An electron in a disc with a harmonic potential: Temple and Lehmann bounds

In effective atomic units, H = −½∇² + 0.005r² acts in the 2D continuum region r < 5, with ψ = 0 at r = 5. States go as e^(imφ). Enclose E, the second level with m = −1. Levels are counted within that sector.

Bounds, including intermediate ones, are rounded outwards (lower ones down, upper ones up). Gaps and percentages come from the printed numbers.

If E < ρ ≤ E₃, the third level, then (H − E)(H − ρ) ≥ 0. That gives Temple's E ≥ ⟨H⟩ − variance/(ρ − ⟨H⟩) whenever ⟨H⟩ < ρ. Since 0.005r² ≥ 0, and the third level without it is at least 2.069, E₃ ≥ 2.069. Rounding down, take ρ = 2.

Put r = 5x and write the radial function as r f(x). On 0 < x < 1,
  Hf = [−4x f″ − 12f′ + 25x³ f]/(200x).
The measure is x³ dx, and f needs f(1) = 0. The first three basis functions are
  f₁ = 1 − x²,  Hf₁ = 4/25 + (1/8)x² − (1/8)x⁴
  f₂ = x² − x⁴,  Hf₂ = −4/25 + (12/25)x² + (1/8)x⁴ − (1/8)x⁶
  f₃ = x⁴ − x⁶,  Hf₃ = −(12/25)x² + (24/25)x⁴ + (1/8)x⁶ − (1/8)x⁸
i, j | ⟨fᵢ, fⱼ⟩ | ⟨fᵢ, Hfⱼ⟩ | ⟨Hfᵢ, Hfⱼ⟩
1, 1 | 1/24 | 37/2400 | 2623/320000
1, 2 | 1/60 | 37/4800 | 4279/560000
2, 2 | 1/120 | 83/14000 | 143089/13440000
1, 3 | 1/120 | 193/42000 | 97841/13440000
2, 3 | 1/210 | 1469/336000 | 1181429/100800000
3, 3 | 1/336 | 1853/504000 | 2857879/201600000

The 2×2 secular equation 56000ε² − 95600ε + 25789 = 0 has roots 0.33583 and 1.3714 (rounded up), so E ≤ 1.3714. Lehmann's vector, which maximizes the Temple bound, is near
  f = 2f₁ − f₂ = 2 − 3x² + x⁴,
  Hf = 12/25 − (23/100)x² − (3/8)x⁴ + (1/8)x⁶,
with ⟨H⟩ = 772/2275 ≈ 0.33934 and variance 0.0036453. Subtracting 0.0036453/1.6607 ≈ 0.00220 gives E ≥ 0.33714.
The 3×3 secular equation ε³ − 4.96667ε² + 5.31288ε − 1.25905 ≈ 0 has roots 0.33459, 1.0508 and 3.5814 (rounded up), so E ≤ 1.0508. Lehmann's vector is near
  f = 4f₁ − 15f₂ + 9f₃ = 4 − 19x² + 24x⁴ − 9x⁶,
  Hf = 76/25 − (551/50)x² + (1253/200)x⁴ + 3x⁶ − (9/8)x⁸,
with ⟨H⟩ = 872/815 ≈ 1.0699 and variance 0.06675. Subtracting 0.06675/0.9301 ≈ 0.0718 gives E ≥ 0.9981.

More polynomials close the gap, which is given relative to Δ = E₃ − E ≈ 1.09:
functions | Ritz upper | Temple with Ritz's vector | Lehmann lower | gap/Δ | seconds
2 | 1.4 | −1.4 | 0.3 | 1.0 | 0.002
3 | 1.051 | 0.818 | 1.004 | 0.043 | 0.003
4 | 1.0272 | 1.0086 | 1.0253 | 0.0017 | 0.004
5 | 1.026229 | 1.025630 | 1.026150 | 7.2e-5 | 0.005
7 | 1.026211324 | 1.026211242 | 1.026211308 | 1.5e-8 | 0.008

The lower bound that each floor gives, with three functions (the last is min Hψ/ψ for a polynomial with two nodes):
floor | ρ | Lehmann
potential's minimum | 2.069 | 1.0089
local energy | 2.11 | 1.0114
At ρ = 2, raising the lower bound from 1.004 to 1.026211308 closes 47% of the 3-function gap.

Local-energy bounds on the lowest level at four values of m:
m | lower | upper
0 | 0.1419 | 0.1420
1 | 0.3345 | 0.3346
2 | 0.5780 | 0.5781
3 | 0.8717 | 0.8718
So E lies above the lowest levels of m = 0, 1, 2 and 3.